Local energies for Rydberg atoms with blockade on a ring of eight sites

The bonds ⟨ij⟩ are 1–2, 1–8, 2–3, 3–4, 4–5, 5–6, 6–7, 7–8. Each atom is 0 or 1 (excited, at energy δ), and bonded atoms are never both excited. Each allowed flip has amplitude −g. Enclose the lowest eigenvalue E₀ for
  (a) g = 2; δ = −1
  (b) g = 3; δ = 2
  (c) g = 1; δ = −1

Bounds are rounded outwards (lower ones down, upper ones up). Percentages come from the rounded numbers as printed.

(a) No off-diagonal element is positive, so by Perron–Frobenius some ground state is nonnegative and has every symmetry. Up to the site permutations (1 2 3 4 5 6 7 8) and (1 3)(4 8)(5 7), the amplitudes (with their weights) are ψ₁ on 00000000 (1), ψ₂ on 10000000 (8), ψ₃ on 10100000 (8), ψ₄ on 10010000 (8), ψ₅ on 10001000 (4), ψ₆ on 10101000 (8), ψ₇ on 10100100 (8), ψ₈ on 10101010 (2). The weight w counts the configurations that share an amplitude. H is symmetric for the squared norm Σ wψ², and ⟨H⟩ = Σ wψ(Hψ)/Σ wψ². On the amplitudes, H acts as
  (Hψ)₁ = −16ψ₂
  (Hψ)₂ = −2ψ₁ − ψ₂ − 4ψ₃ − 4ψ₄ − 2ψ₅
  (Hψ)₃ = −4ψ₂ − 2ψ₃ − 4ψ₆ − 2ψ₇
  (Hψ)₄ = −4ψ₂ − 2ψ₄ − 4ψ₇
  (Hψ)₅ = −4ψ₂ − 2ψ₅ − 4ψ₆
  (Hψ)₆ = −4ψ₃ − 2ψ₅ − 3ψ₆ − 2ψ₈
  (Hψ)₇ = −2ψ₃ − 4ψ₄ − 3ψ₇
  (Hψ)₈ = −8ψ₆ − 4ψ₈
The row sums are −16, −13, −12, −10, −10, −11, −9, −12, so E₀ ≥ −16 (Gershgorin).

For any positive ψ, the lowest level is a weighted average of the entry-by-entry ratios Hψ/ψ, as the overlap of ψ with that nonnegative ground state shows. So the least ratio is a lower bound (Barta), while ⟨H⟩ is an upper bound. ψ = (4, 3, 3, 2, 3, 3, 2, 3) gives Hψ = (−48, −37, −34, −24, −30, −33, −20, −36), with ratios of about −12, −12.33, −11.33, −12, −10, −11, −10, −12. The least gives E₀ ≥ −37/3 ≥ −12.3334, and ⟨H⟩ = (−192 − 888 − 816 − 384 − 360 − 792 − 320 − 216)/(16 + 72 + 72 + 32 + 36 + 72 + 32 + 18) = −1984/175 ≤ −11.3371.

ψ = (20, 14, 12, 9, 11, 11, 7, 12) gives Hψ = (−224, −160, −138, −102, −122, −127, −81, −136), with ratios of about −11.2, −11.43, −11.5, −11.33, −11.09, −11.55, −11.57, −11.33. The least gives E₀ ≥ −81/7 ≥ −11.5715, and ⟨H⟩ = (−4480 − 17920 − 13248 − 7344 − 5368 − 11176 − 4536 − 3264)/(400 + 1568 + 1152 + 648 + 484 + 968 + 392 + 288) ≤ −11.4128.

Hence −11.5715 ≤ E₀ ≤ −11.4128, a gap of 2.1% of the trial energy's depth below the best unsymmetrized configuration (at −4). Numerically (uncertified) E₀ ≈ −11.4149, so the lower bound has 99% of the slack.

(b) Now
  (Hψ)₁ = −24ψ₂
  (Hψ)₂ = −3ψ₁ + 2ψ₂ − 6ψ₃ − 6ψ₄ − 3ψ₅
  (Hψ)₃ = −6ψ₂ + 4ψ₃ − 6ψ₆ − 3ψ₇
  (Hψ)₄ = −6ψ₂ + 4ψ₄ − 6ψ₇
  (Hψ)₅ = −6ψ₂ + 4ψ₅ − 6ψ₆
  (Hψ)₆ = −6ψ₃ − 3ψ₅ + 6ψ₆ − 3ψ₈
  (Hψ)₇ = −3ψ₃ − 6ψ₄ + 6ψ₇
  (Hψ)₈ = −12ψ₆ + 8ψ₈
The row sums are −24, −16, −11, −8, −8, −6, −3, −4, so E₀ ≥ −24.

ψ = (6, 3, 2, 2, 2, 2, 1, 2) gives Hψ = (−72, −42, −25, −16, −22, −12, −12, −8), with ratios −12, −14, −12.5, −8, −11, −6, −12, −4. The least gives E₀ ≥ −14, and ⟨H⟩ = (−432 − 1008 − 400 − 256 − 176 − 192 − 96 − 32)/(36 + 72 + 32 + 32 + 16 + 32 + 8 + 8) = −648/59 ≤ −10.9830.

ψ = (18, 9, 5, 5, 5, 3, 3, 2) gives Hψ = (−216, −111, −61, −52, −52, −33, −27, −20), with ratios of about −12, −12.33, −12.2, −10.4, −10.4, −11, −9, −10. The least gives E₀ ≥ −37/3 ≥ −12.3334, and ⟨H⟩ = (−3888 − 7992 − 2440 − 2080 − 1040 − 792 − 648 − 80)/(324 + 648 + 200 + 200 + 100 + 72 + 72 + 8) = −2370/203 ≤ −11.6748.

Hence −12.3334 ≤ E₀ ≤ −11.6748, a gap of 5.6% of the trial energy's depth below the best unsymmetrized configuration (at 0). Numerically E₀ ≈ −11.7411, so the lower bound has 90% of the slack.

(c) Now
  (Hψ)₁ = −8ψ₂
  (Hψ)₂ = −ψ₁ − ψ₂ − 2ψ₃ − 2ψ₄ − ψ₅
  (Hψ)₃ = −2ψ₂ − 2ψ₃ − 2ψ₆ − ψ₇
  (Hψ)₄ = −2ψ₂ − 2ψ₄ − 2ψ₇
  (Hψ)₅ = −2ψ₂ − 2ψ₅ − 2ψ₆
  (Hψ)₆ = −2ψ₃ − ψ₅ − 3ψ₆ − ψ₈
  (Hψ)₇ = −ψ₃ − 2ψ₄ − 3ψ₇
  (Hψ)₈ = −4ψ₆ − 4ψ₈
The row sums are −8, −7, −7, −6, −6, −7, −6, −8, so E₀ ≥ −8.

ψ = (5, 4, 4, 3, 4, 4, 3, 5) gives Hψ = (−32, −27, −27, −20, −24, −29, −19, −36), with ratios of about −6.4, −6.75, −6.75, −6.67, −6, −7.25, −6.33, −7.2. The least gives E₀ ≥ −29/4 = −7.25, and ⟨H⟩ = (−160 − 864 − 864 − 480 − 384 − 928 − 456 − 360)/(25 + 128 + 128 + 72 + 64 + 128 + 72 + 50) = −4496/667 ≤ −6.7406.

ψ = (12, 10, 11, 7, 10, 13, 7, 18) gives Hψ = (−80, −68, −75, −48, −66, −89, −46, −124), with ratios of about −6.67, −6.8, −6.82, −6.86, −6.6, −6.85, −6.57, −6.89. The least gives E₀ ≥ −62/9 ≥ −6.8889, and ⟨H⟩ = (−960 − 5440 − 6600 − 2688 − 2640 − 9256 − 2576 − 4464)/(144 + 800 + 968 + 392 + 400 + 1352 + 392 + 648) = −4328/637 ≤ −6.7943.

Hence −6.8889 ≤ E₀ ≤ −6.7943, a gap of 3.4% of the trial energy's depth below the best unsymmetrized configuration (at −4). Numerically E₀ ≈ −6.7973, so the lower bound has 97% of the slack.